Choosing operators to bound an ionization energy: 8 electrons in 6 orbitals of N-methylformamide with its C3–O bond stretched to 1.60 Å

N-methylformamide (C₂H₅NO, SMILES CNC=O, with its heavy atoms numbered from the left), with its C3–O bond stretched from 1.21 to 1.60 Å. Its heavy atoms lie in the xy plane. Bond lengths in Å: N–C3 1.34. We keep 8 electrons in 6 localized RHF/6-31G orbitals, and freeze the other 24. Filled in the mean field: 1 = σ(C3–O), 2 = pz(O), 3 = πz(N–C3), 4 = p(O). Empty: 5 = πz*(N–C3), 6 = σ*(C3–O).

Let a_p and b_p remove an up and a down electron from orbital p, and E_pq = a_p†a_q + b_p†b_q. Then H = Σ h_pq E_pq + ½ Σ (pq|rs) (E_pq E_rs − δ_qr E_ps) is defined by these rounded integrals, with h_pq = h_qp and (pq|rs) = (qp|rs) = (rs|pq). Any others are set to zero. That can drop small repulsion integrals, apart from their mean field, which we add to h. With that and the rounding, this H is only a model of the active space. Energies are in millihartree.
h11 = −3949, h22 = −3729, h33 = −2574, h44 = −3815, h55 = −2751, h66 = −3508, h14 = −21, h16 = 465, h23 = −27, h25 = −332, h35 = 215, h46 = −8
(11|11) = 660, (11|22) = 513, (11|33) = 301, (11|44) = 518, (11|55) = 459, (11|66) = 626, (22|22) = 663, (22|33) = 229, (22|44) = 633, (22|55) = 354, (22|66) = 575, (33|33) = 570, (33|44) = 216, (33|55) = 420, (33|66) = 284, (44|44) = 743, (44|55) = 329, (44|66) = 593, (55|55) = 515, (55|66) = 437, (66|66) = 667
(12|12) = 33, (13|13) = 6, (14|14) = 28, (15|15) = 30, (16|16) = 185, (23|23) = 7, (24|24) = 33, (25|25) = 73, (26|26) = 27, (35|35) = 99, (36|36) = 4, (45|45) = 5, (46|46) = 28, (56|56) = 27
(11|16) = 2, (11|23) = 15, (11|25) = 19, (11|35) = −79, (11|46) = 2, (22|16) = −143, (22|23) = −11, (22|25) = 128, (22|35) = −49, (33|14) = 9, (33|16) = 62, (33|23) = −10, (33|25) = −55, (33|35) = 99, (33|46) = 2, (44|16) = −170, (44|23) = −13, (44|25) = 127, (44|35) = −43, (55|16) = 84, (55|23) = 19, (55|25) = −50, (55|35) = −46, (66|16) = −77, (66|23) = 5, (66|25) = 62, (66|35) = −70
(12|13) = 7, (12|15) = −12, (12|26) = −17, (12|36) = 7, (12|56) = −22, (13|15) = −13, (13|26) = 4, (13|36) = 5, (13|56) = −11, (14|35) = 3, (14|46) = −23, (15|26) = −13, (15|36) = −10, (15|56) = 23, (16|23) = 21, (16|25) = −92, (16|35) = −23, (23|25) = −14, (23|35) = −21, (24|34) = −2, (24|45) = 11, (25|35) = 5, (26|56) = 3, (36|56) = −10

Let E₁ be the lowest energy of this finite-basis H for 8 electrons with total spin 0 (sector 1), and E₂ that for 7 electrons with total spin 1/2 (sector 2), in the same orbitals. To bound E₂ − E₁ we need both energies from both sides. ⟨H⟩ is linear in the moments γ_pq = ⟨E_pq⟩ and Γ(pq|rs) = ⟨E_pq E_rs⟩ − δ_qr γ_ps, the spin-free one- and two-electron reduced density matrices (RDMs). As H is real, we can take the state to be real, with γ_pq = γ_qp and Γ(pq|rs) = Γ(rs|pq) = Γ(qp|sr). Minimizing ⟨H⟩ over all values of the moments that meet a chosen set of necessary conditions is a semidefinite program, and gives a lower bound (the variational 2-RDM method, or bootstrap).

Our operators are the excitations E_pq, the triplet excitations M_pq = √6 b_p†a_q, the singlet pairs S_pq = b_q a_p + b_p a_q, the triplet pairs T_pq = √6 a_q a_p, the hole pairs S† and T†, and c_p = √2 a_p and c†. The square roots only clear fractions. Averaging a state over all directions of its spin leaves γ and Γ unchanged, so we always do so, for trial states too. Then γ and Γ determine the averages of our operators' products. Normal ordering gives
⟨E_pq†E_rs⟩ = δ_pr γ_qs + Γ(qp|rs)
⟨M_pq†M_rs⟩ = 3δ_pr γ_qs − Γ(qp|rs) − 2Γ(qs|rp)
⟨S_pq†S_rs⟩ = Γ(pr|qs) + Γ(ps|qr)
⟨T_pq†T_rs⟩ = Γ(pr|qs) − Γ(ps|qr)
For holes, add 2δ_pq w_rs + 2δ_rs w_pq − δ_ps w_rq − δ_rq w_ps to each Γ(pq|rs), where w = δ − γ.

The N-representability conditions that we impose are:
- Sum rules, two for the number of electrons and one for the total spin: in sector 1, Σ γ_pp = 8, Σ_r Γ(pq|rr) = 7γ_pq and Σ_r Γ(pr|rq) = −2γ_pq, and in sector 2, Σ γ_pp = 7, Σ_r Γ(pq|rr) = 6γ_pq and Σ Γ(pq|qp) = −12.
- Box bounds: 0 ≤ γ_pp ≤ 2, 0 ≤ Γ(pp|qq) ≤ 4, and any other γ is within ±1 and Γ within ±2.
- ⟨A†A⟩ ≥ 0 for each single operator A above.
- The square O†O has ⟨O†O⟩ ≥ 0 for every real combination O of the operators in a chosen basis, so that their moment matrix ⟨A†B⟩ is positive semidefinite. It has a block for each type of operator, and the constant 1 counts as type E. Complete blocks give the P (S, T), Q (S†, T†) and G (E, M) conditions.

This H is small enough to diagonalize, so we do that first. To make a trial state for each sector, we take the main kets of its exact lowest state, and optimize and round their amplitudes. Each trial state, which we don't normalize, gives an upper bound. In its kets, pq creates the singlet pair a_p†b_q† + a_q†b_p†, pp creates a_p†b_p†, and a lone p creates a_p†.
ψ₁ = 100|11 22 33 44⟩ − 14|11 25 33 44⟩ − 11|11 33 44 55⟩ − 11|22 33 44 66⟩ − 9|11 22 44 55⟩ + 7|16 25 33 44⟩ − 4|16 22 33 44⟩ − 3|11 22 33 66⟩ − 3|11 33 44 66⟩ − 3|12 33 44 56⟩ + 2|16 33 44 55⟩ − 2|22 33 44 55⟩ + 2|33 44 55 66⟩ − |13 22 44 56⟩ + |22 44 55 66⟩
Its energy is U₁ ≈ −16143.880, and its correlation energy, counted from its first ket, is 72. The orbitals hold 1.94, 1.91, 1.98, 2.00, 0.10 and 0.06 electrons, each rounded separately.

ψ₂ = 100|11 33 44 2⟩ − 32|11 22 44 3⟩ + 17|11 33 44 5⟩ − 17|11 35 44 2⟩ − 16|11 44 55 2⟩ − 12|16 33 44 2⟩ − 12|33 44 66 2⟩ − 8|11 22 44 5⟩ + 5|12 33 44 6⟩ + 4|11 44 55 3⟩ + 4|16 35 44 2⟩ − 4|33 44 66 5⟩ − 3|13 22 44 6⟩ + 3|16 44 55 2⟩ + 3|22 44 66 3⟩ − 2|11 33 66 2⟩ + 2|12 44 56 3⟩ + 2|35 44 66 2⟩ + 2|44 55 66 2⟩ − |15 23 44 6⟩ − |33 44 56 1⟩
Its energy is U₂ ≈ −15822.401, and its correlation energy, counted from the determinant of its most occupied natural orbitals, is 70. The orbitals hold 1.93, 1.06, 1.81, 2.00, 0.13 and 0.07 electrons. We also solve each sector with complete blocks beforehand, and use those bounds and the exact energies to decide when to stop.

Each sector's gap is its U minus its lower bound, a gain is a rise of that bound, and the window on E₂ − E₁ is the sum of the two gaps. We use one basis for both sectors. We start with the operators that come nearest to annihilating ψ₁:
Block E: all but the constant, E11, E22, E33, E44, E51, E52, E53, E54, E61, E62, E63 and E64
Block M: all but M51, M52, M53, M54, M61, M62, M63 and M64
Block S: S15, S16, S25, S26, S35, S36, S45, S46, S55, S56, S66
Block S†: all but S25†, S55†, S56† and S66†
Block T: all but T12, T13, T14, T23, T24 and T34
Block T†: all but T15†, T26† and T56†
Block c: c5, c6
Block c†: all but c5† and c6†
The bounds are then −17710 and −18063.

At each step we look for single operators or groups of up to three that would rule out either sector's minimizer, and shortlist them by cheap estimates that use the trial states. We try each candidate by solving both sectors again, and keep the one that narrows the window most per operator. Those that we show or work through are picked afterwards: the winner, the best for each sector alone, and a sample that favours the better ones. We give each with the lowest eigenvalue that its block would have at each sector's minimizer. It can gain only where that is negative. Choices are made before rounding, and ties or very near ties are broken arbitrarily. Gains, losses and computed bounds follow from the rounded gaps, so a very small gain or loss shows as zero. Moments, matrix entries, weights and other diagnostics are each rounded from unrounded values, so they can disagree in the last digits, or show as zero when small. Numbers are computed in floating point unless they are called proved. Proved bounds are rounded outwards, and their differences come from the printed numbers. By the minimizer we mean the optimal moments, taken near their analytic centre if they aren't unique.

The dual solution is a certificate: it writes ⟨H⟩ as the bound plus nonnegative terms, such as weighted squares. A term's slack is its value in ψ, so the slacks add up to the gap and show where the bound, or ψ, falls short. In a tight certificate, an operator's square can therefore have a large weight only if the operator nearly annihilates ψ. A certificate's split into squares isn't unique, so squares that we quote in different places can come from different splits.

Step 1. The gaps are 1566 and 2241. We try 21 candidates, and show 7.
Sector 1. Terms with most slack, taking at most one from each block: 185(2 + Γ(16|16)) has 332; 184(2 − Γ(16|25)) has 312; 99(2 + Γ(35|35)) has 182.
Sector 2. Terms with most slack: 184(2 − Γ(16|25)) has 358; 185(2 + Γ(16|16)) has 328.
Sector 2. The off-diagonal moments that lower the minimizer's energy most, relative to ψ₂, are γ25 = 0.81 (0.09 in ψ₂; coefficient −664 in ⟨H⟩, counting every term with this moment), Γ(16|25) = 2 (0.05 in ψ₂; coefficient −184 in ⟨H⟩) and γ16 = −0.60 (−0.23 in ψ₂; coefficient 930 in ⟨H⟩).
The minimizer in sector 2 has Γ(25|25) = −2 (−0.02 in ψ₂; coefficient 73 in ⟨H⟩), Γ(25|52) = −1.00 (−0.05 in ψ₂; coefficient 73 in ⟨H⟩), γ22 = 1.00 and γ55 = 1.03. For O = E25 + E52,
⟨O†O⟩ = [γ55 + Γ(25|52)] + [γ22 + Γ(25|52)] + 2Γ(25|25) = 0.03 + 0.00 − 4.00 = −3.97, against 1.0 in ψ₂.
add | eigenvalue in sector 1 | in sector 2 | gain in sector 1 | in sector 2
E33, E52, E61 | −5.2 | −6.3 | 992 | 1308
E33, E53, E61 | −5.3 | −5.1 | 902 | 1271
E52 | −3.3 | −3.6 | 478 | 629
E61 | −2.9 | −3.2 | 716 | 803
M52, M53, M61 | −17 | −17 | 705 | 897
S11, S22, S33 | −9.4 | −9.4 | 609 | 815
S22 | −5.6 | −5.6 | 180 | 214
We keep E61, which moves an electron from σ(C3–O) to σ*(C3–O). The new certificate in sector 2 has E61 in the square of E16 − 0.99 E25 + 0.89 E61 + 0.66 E55 + …, with weight 104, and its cross terms with E61 supply all of the coefficient 185 of Γ(16|16) in ⟨H⟩.

Step 2. The gaps are 850 and 1438. We try 20 candidates, and show 8.
Sector 1. Terms with most slack: 99(2 + Γ(35|35)) has 182; 73(2 + Γ(25|25)) has 131; the square of E25 − 0.92 E61 − 0.91 E16 − 0.51 E55 + … with weight 99 has 96.
The minimizer in sector 1 has Γ(15|26) = 2 (−0.07 in ψ₁; coefficient −26 in ⟨H⟩) and Γ(15|36) = 2 (0.02 in ψ₁; coefficient −20 in ⟨H⟩). For A = M25, B = M61 and C = M35,
⟨A†A⟩ = 3γ55 − 2Γ(22|55) − Γ(25|52) = 1.49
⟨A†B⟩ = −2Γ(15|26) − Γ(16|25) = −5.12, ⟨B†B⟩ = 3γ11 − 2Γ(11|66) − Γ(16|61) = 4.72
⟨A†C⟩ = −2Γ(23|55) − Γ(25|53) = −0.12, ⟨B†C⟩ = −2Γ(15|36) − Γ(16|35) = −4.28, ⟨C†C⟩ = 3γ55 − 2Γ(33|55) − Γ(35|53) = 1.92
So O = A + B + 0.8C has ⟨O†O⟩ = −10, against 5.4 in ψ₁.
add | eigenvalue 1 | eigenvalue 2 | gain 1 | gain 2
E33 | −2.1 | −3.4 | 17 | 284
E62 | −2.3 | −2.4 | 94 | 116
M52 | −10 | −9.3 | 220 | 287
M61 | −4.5 | −4.5 | 103 | 134
M63 | −6.0 | −6.7 | 51 | 213
S12 | −2.5 | −2.1 | 61 | 69
S55† | −9.1 | −9.1 | 440 | 473
S56† | −3.6 | −3.4 | 115 | 142
We keep S55†, which puts a singlet pair into πz*(N–C3). The new certificate in sector 2 has S55† in the square of S33† + 0.74 S55† + 0.74 S22† − 0.63 S35† + …, with weight 33, and its cross terms with S55† supply all of the coefficient 99 of Γ(35|35) in ⟨H⟩.

Step 3. The gaps are 410 and 965. We try 17 candidates, and show 9.
The minimizer in sector 2 has Γ(15|36) = 2 (−0.02 in ψ₂; coefficient −20 in ⟨H⟩), Γ(11|66) = 1.29 (0.05 in ψ₂), γ33 = 0.93, γ66 = 0.88, Γ(16|35) = 0.45, Γ(16|61) = −0.64, Γ(33|55) = 0.09 and Γ(35|53) = 0.08. For O = M16 + 0.8 M53,
⟨O†O⟩ = [3γ66 − 2Γ(11|66) − Γ(16|61)] + 0.64[3γ33 − 2Γ(33|55) − Γ(35|53)] − 1.6[2Γ(15|36) + Γ(16|35)] = 0.70 + 1.62 − 7.12 = −4.80, against 3.3 in ψ₂.
add | eigenvalue 1 | eigenvalue 2 | gain 1 | gain 2
E33 | −1.2 | −3.1 | 13 | 246
M51 | −4.2 | −3.9 | 128 | 159
M52 | −5.2 | −4.6 | 70 | 85
M53 | −3.6 | −4.2 | 43 | 102
M61 | −4.4 | −4.8 | 102 | 134
M62 | −5.9 | −5.9 | 127 | 156
M63 | −5.3 | −6.6 | 53 | 192
S56† | −3.6 | −3.5 | 117 | 131
S66† | −5.7 | −6.4 | 126 | 166
We keep S66†, which puts a singlet pair into σ*(C3–O).

Step 4. The gaps are 284.1 and 799. We try 16 candidates, and show 10.
Sector 1. Slack in each block or other part of the certificate, leaving out any that rounds to zero: box bounds 93, single operators 8, E 106, M 10, S† 65, T† 2.
Sector 2. Slack by part: box bounds 253, single operators 117, E 145, M 140, S 8, S† 106, T 1, T† 29.
The minimizer in sector 2 has Γ(15|26) = 2 (0.00 in ψ₂; coefficient −26 in ⟨H⟩) and Γ(16|25) = 0.68 (0.05 in ψ₂; coefficient −184 in ⟨H⟩). For A = S12† and B = S56†,
⟨A†A⟩ = 2 − γ11 − γ22 + Γ(11|22) + Γ(12|21) = 0.38
⟨A†B⟩ = Γ(15|26) + Γ(16|25) = 2.68, ⟨B†B⟩ = 2 − γ55 − γ66 + Γ(55|66) + Γ(56|65) = 0.45
So O = A − B has ⟨O†O⟩ = −4.5, against 1.8 in ψ₂.
add | eigenvalue 1 | eigenvalue 2 | gain 1 | gain 2
E33 | −0.16 | −2.7 | 4.6 | 207
E63 | −1.4 | −2.0 | 42.4 | 82
M51 | −4.2 | −3.8 | 127.7 | 166
M52 | −5.3 | −4.5 | 69.8 | 86
M53 | −3.4 | −4.3 | 41.9 | 103
M61 | −4.1 | −4.5 | 95.8 | 108
M62 | −3.3 | −3.2 | 93.6 | 101
S12 | −2.7 | −2.2 | 72.3 | 68
S56† | −3.7 | −3.5 | 123.4 | 136
T56† | −1.2 | −1.1 | 38.4 | 32
We keep M51, which moves an electron from σ(C3–O) to πz*(N–C3) and flips its spin. The new certificate in sector 2 has M51 in the square of M26 + 0.97 M21 + 0.77 M36 + 0.64 M51 + …, with weight 20, and its cross terms with M51 supply all of the coefficient −26 of Γ(15|26) in ⟨H⟩.

Step 5. The gaps are 156.4 and 633. We try 20 candidates, and show 8.
Sector 1. Terms with most slack: the square of E16 − 0.76 E25 + 0.68 E61 + 0.56 E55 + … with weight 129 has 63; the square of M26 + 0.78 M36 + 0.76 M51 − 0.4 M31 + … with weight 16 has 41; the square of S16† + 0.79 S33† + 0.44 S11† + 0.41 S22† + … with weight 52 has 17.
The minimizer in sector 2 has Γ(25|33) = 1.78 (0.23 in ψ₂; coefficient −110 in ⟨H⟩), Γ(33|33) = 0 (1.68 in ψ₂), Γ(16|33) = −1.47 (−0.42 in ψ₂; coefficient 124 in ⟨H⟩), γ11 = 1.75, γ33 = 0.95, γ55 = 0.97, Γ(16|25) = 0.54, Γ(16|61) = −0.60 and Γ(25|52) = −0.49. For O = E25 − E33 − 0.7 E61,
⟨O†O⟩ = [γ55 + Γ(25|52)] + [γ33 + Γ(33|33)] + 0.49[γ11 + Γ(16|61)] − 2Γ(25|33) − 1.4Γ(16|25) + 1.4Γ(16|33) = 0.48 + 0.95 + 0.56 − 3.56 − 0.76 − 2.06 = −4.39, against 3.4 in ψ₂.
add | eigenvalue 1 | eigenvalue 2 | gain 1 | gain 2
E22 | −1.9 | −1.1 | 45.3 | 45
E33 | −0.66 | −2.4 | 16.6 | 196
M53 | −0.64 | −1.8 | 4.0 | 26
S22 | −1.7 | −0.093 | 16.6 | 0
S23 | 0.015 | −0.76 | 0.0 | 23
T12 | −0.57 | −1.3 | 2.6 | 9
T15† | −0.25 | −0.59 | 5.7 | 16
T26†, T56† | −1.3 | −3.6 | 46.5 | 139
We keep E33, which counts the electrons in πz(N–C3). The new certificate in sector 2 has E33 in the square of E16 + 0.53 E33 − 0.49 E66 − 0.36 E25 + …, with weight 140, and its cross terms with E33 supply −54 of the coefficient −110 of Γ(25|33) in ⟨H⟩.

Step 6. The gaps are 139.8 and 437. We try 16 candidates, and show 9.
The minimizer in sector 2 has Γ(15|26) = −1.09 (0.00 in ψ₂; coefficient −26 in ⟨H⟩), Γ(15|51) = −0.92 (−0.12 in ψ₂; coefficient 30 in ⟨H⟩), γ22 = 1.12, γ55 = 1.14 and Γ(26|62) = −0.29. For O = E15 + 0.8 E62,
⟨O†O⟩ = [γ55 + Γ(15|51)] + 0.64[γ22 + Γ(26|62)] + 1.6Γ(15|26) = 0.22 + 0.53 − 1.74 = −0.99, against 0.65 in ψ₂.
add | eigenvalue 1 | eigenvalue 2 | gain 1 | gain 2
1 | −0.38 | −0.69 | 63.0 | 271
E11 | −0.60 | −0.94 | 54.7 | 167
E44 | −0.59 | −1.5 | 57.9 | 246
E52 | −0.66 | −0.65 | 50.2 | 51
E62 | −0.66 | −0.72 | 6.2 | 10
M52 | −1.8 | −2.3 | 12.5 | 42
M62 | −0.85 | −0.81 | 10.1 | 21
S22 | −0.73 | −1.3 | 5.0 | 24
S33 | 0.013 | −0.41 | 0.0 | 10
We keep the constant.

Step 7. The gaps are 76.8 and 165.6. We try 25 candidates, and show 7.
Sector 2. Slack by part: single operators 4, E 76, M 50, S 2, S† 33, T† 1.
The minimizer in sector 1 has Γ(16|25) = 0.91 (0.30 in ψ₁; coefficient −184 in ⟨H⟩), γ22 = 1.63, γ66 = 0.10, Γ(16|61) = −0.04 and Γ(25|52) = 0.18. For O = E16 − 0.4 E52,
⟨O†O⟩ = [γ66 + Γ(16|61)] + 0.16[γ22 + Γ(25|52)] − 0.8Γ(16|25) = 0.06 + 0.29 − 0.73 = −0.38, against 0.15 in ψ₁.
add | eigenvalue 1 | eigenvalue 2 | gain 1 | gain 2
E11, E44, E52 | −0.41 | −0.88 | 50.9 | 103.0
E52 | −0.41 | −0.39 | 46.6 | 36.6
M53 | −0.16 | −1.0 | 1.3 | 9.2
S11 | −0.013 | −0.18 | 0.1 | 4.0
S13 | −0.059 | −0.42 | 0.4 | 4.8
S22 | −0.15 | −0.16 | 2.2 | 1.4
T56† | −0.64 | −0.46 | 6.4 | 2.4
We keep E52, which moves an electron from pz(O) to πz*(N–C3).

Step 8. The gaps are 30.2 and 129.0. We try 26 candidates, and show 9.
Sector 2. Terms with most slack: the square of E16 + 0.75 E33 + 0.7 E55 − 1 + … with weight 192 has 23; the square of M26 + 0.78 M36 + 0.59 M56 + 0.49 M51 + … with weight 26 has 21; the square of S33† + 0.49 S11† + 0.49 S22† + 0.45 S55† + … with weight 53 has 18.
The minimizer in sector 1 has Γ(15|26) = 0.56 (−0.07 in ψ₁; coefficient −26 in ⟨H⟩) and Γ(15|36) = 0.52 (0.02 in ψ₁; coefficient −20 in ⟨H⟩). For A = E15, B = E62 and C = E63,
⟨A†A⟩ = γ55 + Γ(15|51) = 0.06
⟨A†B⟩ = Γ(15|26) = 0.56, ⟨B†B⟩ = γ22 + Γ(26|62) = 1.79
⟨A†C⟩ = Γ(15|36) = 0.52, ⟨B†C⟩ = γ23 + Γ(26|63) = 0.00, ⟨C†C⟩ = γ33 + Γ(36|63) = 1.85
So O = A − 0.3B − 0.3C has ⟨O†O⟩ = −0.26, against 0.38 in ψ₁.
add | eigenvalue 1 | eigenvalue 2 | gain 1 | gain 2
E11 | −0.015 | −0.26 | 4.2 | 64.6
E62, E63 | −0.29 | −0.80 | 10.3 | 26.7
E63 | −0.12 | −0.53 | 1.2 | 8.0
M52 | −0.38 | −0.53 | 4.5 | 6.6
M52, M53 | −0.57 | −1.2 | 9.3 | 23.1
M61 | −0.51 | −1.5 | 6.6 | 26.4
M62 | −0.11 | −0.24 | 1.7 | 1.9
S12, S13 | −0.34 | −0.65 | 6.6 | 13.8
S56† | −0.35 | −0.74 | 10.0 | 12.4
We keep E11, which counts the electrons in σ(C3–O). The sum E11 + E66 counts the electrons in σ(C3–O) and σ*(C3–O) together, and that number fluctuates much less than its parts: its variance is 0.0012 in ψ₂, against 0.10 for E11 alone. The new certificate in sector 2 has E11 in the square of E16 + 0.8 E55 + 0.79 E11 + 0.44 E66 − 2.67 + …, with weight 184, and its cross terms with E11 supply 289 of the coefficient 930 of γ16 in ⟨H⟩.

Step 9. The gaps are 25.95 and 64.4. We try 23 candidates, and show 9.
The minimizer in sector 2 has Γ(15|36) = 0.82 (−0.02 in ψ₂; coefficient −20 in ⟨H⟩). For A = S13† and B = S56†,
⟨A†A⟩ = 2 − γ11 − γ33 + Γ(11|33) + Γ(13|31) = 0.06
⟨A†B⟩ = Γ(15|36) + Γ(16|35) = 0.89, ⟨B†B⟩ = 2 − γ55 − γ66 + Γ(55|66) + Γ(56|65) = 1.72
So O = A − 0.4B has ⟨O†O⟩ = −0.38, against 0.23 in ψ₂.
add | eigenvalue 1 | eigenvalue 2 | gain 1 | gain 2
E51 | −0.23 | −0.50 | 7.42 | 14.7
E53 | −0.033 | −0.15 | 2.16 | 13.0
E62 | −0.14 | −0.39 | 4.70 | 7.0
E63 | −0.11 | −0.35 | 1.25 | 5.1
M52 | −0.26 | −0.48 | 1.87 | 5.2
M53 | −0.19 | −0.83 | 3.28 | 14.3
S25† | −0.12 | −0.34 | 3.21 | 11.1
S56† | −0.30 | −0.55 | 10.58 | 14.8
T15†, T56† | −0.060 | −0.20 | 0.61 | 2.4
We keep S56†, which puts a singlet pair into πz*(N–C3) and σ*(C3–O).

Step 10. The gaps are 15.37 and 49.6. We try 23 candidates, and show 8.
Sector 1. Terms with most slack: the square of E16 + 0.57 E55 − 0.54 E25 − 1.84 + … with weight 223 has 3.8; the square of M56 − 0.82 M21 + 0.27 M36 − 0.26 M12 + … with weight 27 has 1.9; the square of S11† + 0.84 S33† + 0.75 S22† + 0.39 S44† + … with weight 46 has 1.5.
Sector 2. Off the diagonal, the energy is lowered most by Γ(16|44) = −0.34 (−0.46 in ψ₂; coefficient −340 in ⟨H⟩), γ35 = −0.29 (−0.22 in ψ₂; coefficient 430 in ⟨H⟩), Γ(35|35) = −0.50 (−0.26 in ψ₂; coefficient 99 in ⟨H⟩) and Γ(33|35) = −0.39 (−0.29 in ψ₂; coefficient 198 in ⟨H⟩).
The minimizer in sector 2 has Γ(35|35) = −0.50 (−0.26 in ψ₂; coefficient 99 in ⟨H⟩), Γ(33|35) = −0.39 (−0.29 in ψ₂; coefficient 198 in ⟨H⟩), γ33 = 1.76, γ35 = −0.29, γ55 = 0.19, Γ(33|33) = 1.65 and Γ(35|53) = 0.040. For O = E35 + 0.3 E53 + 0.2 E33,
⟨O†O⟩ = [γ55 + Γ(35|53)] + 0.09[γ33 + Γ(35|53)] + 0.04[γ33 + Γ(33|33)] + 0.6Γ(35|35) + 0.4[γ35 + Γ(33|35)] + 0.12Γ(33|35) = 0.230 + 0.162 + 0.136 − 0.300 − 0.272 − 0.047 = −0.091, against 0.057 in ψ₂.
add | eigenvalue 1 | eigenvalue 2 | gain 1 | gain 2
E22 | −0.00082 | −0.053 | 0.06 | 2.1
E53 | −0.048 | −0.15 | 3.37 | 14.3
M53 | −0.12 | −0.35 | 2.57 | 8.3
M54 | −0.0054 | −0.0038 | 0.09 | 0.0
S11, S22 | −0.066 | −0.16 | 0.57 | 3.5
S33 | 0.0025 | −0.18 | 0.00 | 6.6
S25† | −0.15 | −0.28 | 4.10 | 9.4
T15†, T26† | −0.0010 | −0.00013 | 0.01 | 0.0
We keep E53, which moves an electron from πz(N–C3) to πz*(N–C3). The new certificate in sector 2 has E53 in the square of E35 + 0.41 E33 − 0.39 E11 + 0.2 E53 + …, with weight 129, and its cross terms with E53 supply 53 of the coefficient 99 of Γ(35|35) in ⟨H⟩.

Step 11. The gaps are 12.00 and 35.3. We try 23 candidates, and show 6.
Sector 1. Slack by part: E 5.2, M 3.1, S† 3.1, T† 0.6.
The minimizer in sector 2 has γ22 = 1.38 (1.06 in ψ₂). For A = S22†, B = S11† and C = S25†,
⟨A†A⟩ = 4 − 4γ22 + 2Γ(22|22) = 0.10
⟨A†B⟩ = 2Γ(12|12) = 0.09, ⟨B†B⟩ = 4 − 4γ11 + 2Γ(11|11) = 0.10
⟨A†C⟩ = −2γ25 + 2Γ(22|25) = −0.26, ⟨B†C⟩ = 2Γ(12|15) = 0.14, ⟨C†C⟩ = 2 − γ22 − γ55 + Γ(22|55) + Γ(25|52) = 0.54
So O = A − 0.8B + 0.6C has ⟨O†O⟩ = −0.23, against 0.11 in ψ₂.
add | eigenvalue 1 | eigenvalue 2 | gain 1 | gain 2
E44 | −0.00056 | −0.088 | 0.09 | 3.9
E51 | −0.044 | −0.066 | 2.27 | 4.5
M54 | −0.0038 | −0.0038 | 0.06 | 0.0
M64 | −0.0032 | −0.016 | 0.03 | 0.1
S25† | −0.054 | −0.23 | 1.46 | 5.5
T15†, T26†, T56† | −0.055 | −0.022 | 1.70 | 0.1
We keep S25†, which puts a singlet pair into pz(O) and πz*(N–C3).

Step 12. The gaps are 10.54 and 29.75. We try 22 candidates, and show 7.
Sector 1. Terms with most slack: the square of E16 + 0.48 E55 + 0.4 E33 − 1.32 + … with weight 332 has 2.6; the square of M56 − 0.91 M21 − 0.29 M31 + 0.27 M36 + … with weight 27 has 1.8.
The minimizer in sector 2 has Γ(56|65) = −0.07 (0.00 in ψ₂; coefficient 27 in ⟨H⟩). For A = E56, B = E31, C = E21 and D = E51,
⟨A†A⟩ = γ66 + Γ(56|65) = 0.046
⟨A†B⟩ = Γ(13|56) = 0.011, ⟨B†B⟩ = γ11 + Γ(13|31) = 0.17
⟨A†C⟩ = Γ(12|56) = 0.083, ⟨B†C⟩ = Γ(12|31) = −0.14, ⟨C†C⟩ = γ11 + Γ(12|21) = 0.55
⟨A†D⟩ = γ16 + Γ(15|56) = −0.266, ⟨B†D⟩ = Γ(13|51) = 0.27, ⟨C†D⟩ = Γ(12|51) = −0.08, ⟨D†D⟩ = γ11 + Γ(15|51) = 1.79
So O = A − 0.5B − 0.2C + 0.2D has ⟨O†O⟩ = −0.044, against 0.040 in ψ₂.
add | eigenvalue 1 | eigenvalue 2 | gain 1 | gain 2
E22 | −0.00056 | −0.055 | 0.04 | 2.76
E44 | −0.00045 | −0.064 | 0.04 | 2.76
E51 | −0.039 | −0.060 | 2.22 | 4.06
E62 | −0.037 | −0.018 | 1.74 | 0.59
M53 | −0.012 | −0.11 | 0.19 | 1.65
M61 | −0.021 | −0.12 | 0.31 | 3.52
T15†, T26† | −0.0010 | −0.0065 | 0.01 | 0.01
We keep E51, which moves an electron from σ(C3–O) to πz*(N–C3).

Step 13. The gaps are 8.32 and 25.69. We try 19 candidates, and show 10.
Sector 2. Terms with most slack: the square of E26 + 0.58 E56 − 0.56 E31 − 0.36 E21 + … with weight 46 has 4.3; the square of S11† − 0.88 S16† + 0.85 S22† + 0.6 S44† + … with weight 29 has 3.5; the square of M26 + 0.55 M56 − 0.43 M31 + 0.17 M51 + … with weight 13 has 1.9.
The minimizer in sector 1 has Γ(25|25) = −0.248 (−0.21 in ψ₁; coefficient 73 in ⟨H⟩), Γ(11|11) = 1.90, Γ(12|12) = 0.02, Γ(13|13) = 0.01, Γ(15|15) = −0.054, Γ(22|22) = 1.82, Γ(23|23) = 0.02, Γ(33|33) = 1.98, Γ(35|35) = −0.175 and Γ(55|55) = 0.0417. For O = S55 + 0.13 S22 + 0.1 S33 + 0.03 S11,
⟨O†O⟩ = 2Γ(55|55) + 0.0338Γ(22|22) + 0.02Γ(33|33) + 0.0018Γ(11|11) + 0.52Γ(25|25) + 0.4Γ(35|35) + 0.12Γ(15|15) + 0.052Γ(23|23) + 0.0156Γ(12|12) + 0.012Γ(13|13) = 0.1879 (diagonal) − 0.2040 (cross terms) = −0.0161, against 0.0089 in ψ₁.
add | eigenvalue 1 | eigenvalue 2 | gain 1 | gain 2
E22 | −0.00032 | −0.057 | 0.06 | 3.10
E44 | −0.00087 | −0.064 | 0.06 | 3.10
M52 | −0.0050 | −0.032 | 0.07 | 0.46
M53, M61 | −0.035 | −0.19 | 0.53 | 3.12
M62 | −0.035 | −0.034 | 0.16 | 0.28
M63 | −0.00071 | −0.0053 | 0.01 | 0.04
S11, S22 | −0.056 | −0.081 | 0.58 | 1.15
S11, S22, S33 | −0.067 | −0.089 | 0.84 | 1.35
T26† | −0.00023 | −0.0069 | 0.00 | 0.04
T56† | −0.00028 | −0.0050 | 0.00 | 0.03
We keep E22, which counts the electrons in pz(O). The sum E22 + E33 + E55 counts the electrons in pz(O), πz(N–C3) and πz*(N–C3) together, and that number fluctuates much less than its parts: its variance is 0 in ψ₂, against 0.11 for E22 alone.

Step 14. The gaps are 8.26 and 22.59. We try 21 candidates, and show 10.
The minimizer in sector 2 has Γ(11|66) = 0.076 (0.046 in ψ₂) and Γ(16|16) = −0.27 (−0.23 in ψ₂; coefficient 185 in ⟨H⟩). For A = M16, B = M11 and C = M61,
⟨A†A⟩ = 3γ66 − 2Γ(11|66) − Γ(16|61) = 0.116
⟨A†B⟩ = 3γ16 − 3Γ(11|16) = 0.093, ⟨B†B⟩ = 3γ11 − 3Γ(11|11) = 0.139
⟨A†C⟩ = −3Γ(16|16) = 0.812, ⟨B†C⟩ = −3Γ(11|16) = 0.80, ⟨C†C⟩ = 3γ11 − 2Γ(11|66) − Γ(16|61) = 5.53
So O = A + 0.6B − 0.23C has ⟨O†O⟩ = −0.024, against 0.026 in ψ₂.
add | eigenvalue 1 | eigenvalue 2 | gain 1 | gain 2
E62 | −0.015 | −0.017 | 0.22 | 0.47
E63 | −0.0028 | −0.014 | 0.16 | 0.15
M52, M53, M61 | −0.043 | −0.18 | 0.98 | 4.47
M53, M61 | −0.036 | −0.18 | 0.58 | 3.75
M61 | −0.016 | −0.11 | 0.19 | 2.60
M64 | −0.0010 | −0.0034 | 0.00 | 0.03
S11, S22 | −0.057 | −0.10 | 0.60 | 1.02
S12 | 0.016 | −0.011 | 0.00 | 0.13
S22 | −0.0088 | −0.047 | 0.02 | 0.16
T26† | −0.00019 | −0.00029 | 0.00 | 0.01
We keep M61, which moves an electron from σ(C3–O) to σ*(C3–O) and flips its spin. To see why M16 and M61 go together, note that M16|33 44 66 2⟩ = −M61|11 33 44 2⟩. These kets have amplitudes −12 and 100 in ψ₂, so they cancel in M16 − 0.12 M61. Its square averages to 0.012 in ψ₂, against 0.093 for M16 alone. The new certificate in sector 2 has M61 in the square of M16 − 0.25 M66 − 0.22 M35 − 0.21 M61 + …, with weight 41, and its cross terms with M61 supply 52 of the coefficient 185 of Γ(16|16) in ⟨H⟩.

Step 15. The gaps are 8.07 and 19.99. We try 23 candidates, and show 6.
The minimizer in sector 1 has Γ(22|44) = 3.78 (3.82 in ψ₁) and Γ(24|42) = −1.888 (−1.909 in ψ₁; coefficient 33 in ⟨H⟩). For A = T24†, B = T45† and C = T56†,
⟨A†A⟩ = 6 − 3γ22 − 3γ44 + Γ(22|44) − Γ(24|42) = 0.000415
⟨A†B⟩ = 3γ25 + Γ(24|45) − Γ(25|44) = 0.00181, ⟨B†B⟩ = 6 − 3γ44 − 3γ55 + Γ(44|55) − Γ(45|54) = 0.0081
⟨A†C⟩ = Γ(25|46) − Γ(26|45) = −0.020, ⟨B†C⟩ = 3γ46 + Γ(45|56) − Γ(46|55) = 0.006, ⟨C†C⟩ = 6 − 3γ55 − 3γ66 + Γ(55|66) − Γ(56|65) = 5.49
So O = A − 0.2B + 0.004C has ⟨O†O⟩ = −0.000067, against 0.00028 in ψ₁.
add | eigenvalue 1 | eigenvalue 2 | gain 1 | gain 2
E62 | −0.014 | −0.022 | 0.21 | 0.55
M52 | −0.020 | −0.033 | 0.28 | 0.94
M53 | −0.023 | −0.077 | 0.39 | 1.15
M63 | −0.00061 | −0.00053 | 0.01 | 0.00
T15† | −0.00017 | −0.000008 | 0.00 | 0.00
T56† | −0.00021 | −0.00035 | 0.00 | 0.00
We keep M53, which moves an electron from πz(N–C3) to πz*(N–C3) and flips its spin. Note that M35|11 44 55 2⟩ = −M53|11 33 44 2⟩. These kets have amplitudes −16 and 100 in ψ₂, so they cancel in M35 − 0.16 M53. Its square averages to 0.030 in ψ₂, against 0.15 for M35 alone. The new certificate in sector 2 has M53 in the square of M35 + 0.44 M33 − 0.35 M16 − 0.26 M53 + …, with weight 25, and its cross terms with M53 supply 39 of the coefficient 99 of Γ(35|35) in ⟨H⟩.

Step 16. The gaps are 7.68 and 18.84. We try 22 candidates, and show 8.
Sector 1. Slack by part: E 3.7, M 2.1, S† 1.3, T† 0.6.
Sector 1. Terms with most slack: the square of E16 + 0.62 E55 + 0.56 E33 − 2.02 + … with weight 331 has 2.4; the square of M56 − 0.83 M21 − 0.26 M12 + 0.16 M51 + … with weight 21 has 1.3.
Sector 2. Terms with most slack: the square of S22† + 0.59 S44† + 0.54 S11† − 0.49 S16† + … with weight 32 has 3.0; the square of E56 + 0.92 E15 − 0.66 E31 − 0.48 E12 + … with weight 32 has 2.8.
The minimizer in sector 1 has Γ(16|16) = −0.244 (−0.20 in ψ₁; coefficient 185 in ⟨H⟩), Γ(26|26) = −0.110 (−0.05 in ψ₁; coefficient 27 in ⟨H⟩), Γ(11|11) = 1.90, Γ(12|12) = 0.02, Γ(22|22) = 1.82 and Γ(66|66) = 0.0328. For O = S66 + 0.13 S11 + 0.06 S22,
⟨O†O⟩ = 2Γ(66|66) + 0.0338Γ(11|11) + 0.0072Γ(22|22) + 0.52Γ(16|16) + 0.24Γ(26|26) + 0.0312Γ(12|12) = 0.0656 + 0.0642 + 0.0131 − 0.1269 − 0.0264 + 0.0006 = −0.0098, against 0.011 in ψ₁.
add | eigenvalue 1 | eigenvalue 2 | gain 1 | gain 2
M52 | −0.023 | −0.034 | 0.40 | 0.72
M62 | −0.032 | −0.052 | 0.20 | 0.27
M64 | −0.00059 | −0.0012 | 0.00 | 0.00
S11 | −0.024 | −0.028 | 0.17 | 0.08
S11, S22 | −0.062 | −0.10 | 0.87 | 0.66
S22 | −0.016 | −0.057 | 0.07 | 0.31
S44 | 0.014 | −0.0044 | 0.00 | 0.00
T15†, T26†, T56† | −0.029 | −0.00063 | 0.54 | 0.01
We keep M52, which moves an electron from pz(O) to πz*(N–C3) and flips its spin. The new certificate in sector 2 has M52 in the square of M16 − 0.44 M66 − 0.18 M61 + 0.05 M52 + …, with weight 51, and its cross terms with M52 supply −11 of the coefficient −26 of Γ(15|26) in ⟨H⟩.

Step 17. The gaps are 7.28 and 18.12. We try 22 candidates, and show 6.
The minimizer in sector 1 has Γ(26|26) = −0.131 (−0.05 in ψ₁; coefficient 27 in ⟨H⟩), Γ(16|16) = −0.235 (−0.204 in ψ₁; coefficient 185 in ⟨H⟩), Γ(11|11) = 1.90, Γ(12|12) = 0.03, Γ(22|22) = 1.82 and Γ(66|66) = 0.0295. For O = S66 + 0.1 S11 + 0.07 S22,
⟨O†O⟩ = 2Γ(66|66) + 0.02Γ(11|11) + 0.0098Γ(22|22) + 0.4Γ(16|16) + 0.28Γ(26|26) + 0.028Γ(12|12) = 0.0590 + 0.0380 + 0.0178 − 0.0940 − 0.0367 + 0.0008 = −0.0151, against 0.012 in ψ₁.
add | eigenvalue 1 | eigenvalue 2 | gain 1 | gain 2
E54 | −0.000002 | −0.00077 | 0.00 | 0.02
E63 | −0.00052 | −0.015 | 0.03 | 0.23
M54 | −0.000022 | −0.000081 | 0.00 | 0.00
M63 | −0.00019 | −0.00039 | 0.00 | 0.00
S11, S22 | −0.071 | −0.10 | 1.17 | 1.04
S22 | −0.021 | −0.059 | 0.09 | 0.52
We keep S11 and S22. Note that S66|22 33 44 66⟩ = S11|11 22 33 44⟩. These kets have amplitudes −11 and 100 in ψ₁, so they cancel in S66 + 0.11 S11. Its square averages to 0.0085 in ψ₁, against 0.052 for S66 alone. The new certificate in sector 1 has S11 in the square of S66 + 0.4 S55 + 0.18 S16 + 0.14 S11 + …, with weight 27, and its cross terms with S11 supply 6.3 of the coefficient 30 of Γ(15|15) in ⟨H⟩.

With 18 operators added, the gaps are 6.11 and 17.08. We stop here, because little is left to gain in this way. Complete blocks would leave 5.02 and 15.30. This is what each of the earlier choices is now worth:
operators | loss in sector 1 if removed | in sector 2
E61 | 45.2 | 28.9
S55† | 16.42 | 12.24
S66† | 66.3 | 66.8
M51 | 0.22 | 0.04
E33 | 8.25 | 271.1
1 | 4.03 | 108.1
E52 | 39.5 | 68.3
E11 | 1.79 | 38.7
S56† | 0.29 | 1.34
E53 | 1.53 | 8.90
S25† | 0.87 | 3.25
E51 | 3.14 | 1.69
E22 | 0.18 | 3.41
M61 | 1.23 | 2.46
M53 | 0.76 | 1.01
M52 | 0.70 | 1.10

The sum-of-squares certificate for the conditions that we chose, rounded to rational numbers and verified in exact arithmetic, proves E₁ ≥ −16150.00. These are some of its main squares:
weight | operator | slack
362 | E16 + 0.51 E55 + 0.47 E33 − 1.68 + … | 2.3
59 | E56 − 0.9 E21 − 0.57 E31 + 0.26 E26 + … | 0.4
56 | E55 − 0.94 E25 + 0.84 E33 − 3.42 + … | 0.4
43 | M11 + 0.91 M66 + 0.79 M22 + 0.75 M55 + … | 0.2
Since E56 takes an electron from the nearly empty σ*(C3–O), it nearly annihilates ψ₁, and its square averages to only 0.059 there.

The sum-of-squares certificate for the conditions that we chose, rounded to rational numbers and verified in exact arithmetic, proves E₂ ≥ −15839.48. These are some of its main squares:
weight | operator | slack
352 | E16 + 0.56 E55 + 0.52 E33 − 1.57 + … | 1.7
160 | E33 + 0.77 E55 − 0.5 E25 − 2.06 + … | 1.0
57 | M16 − 0.34 M66 − 0.18 M61 − 0.14 M55 + … | 1.0
31 | M35 + 0.39 M33 + 0.26 M23 − 0.26 M53 + … | 0.8
Since M16 puts an electron into the nearly full σ(C3–O), it nearly annihilates ψ₂, and its square averages to only 0.093 there.

With the trial states, we have proved −16150.00 ≤ E₁ ≤ −16143.87 and −15839.48 ≤ E₂ ≤ −15822.40, and so 304.39 ≤ E₂ − E₁ ≤ 327.60. In particular, sector 1 is the lower. This holds for this rounded H, and is not a bound for the real molecule. Our earlier diagonalization gave E₂ − E₁ ≈ 320.16.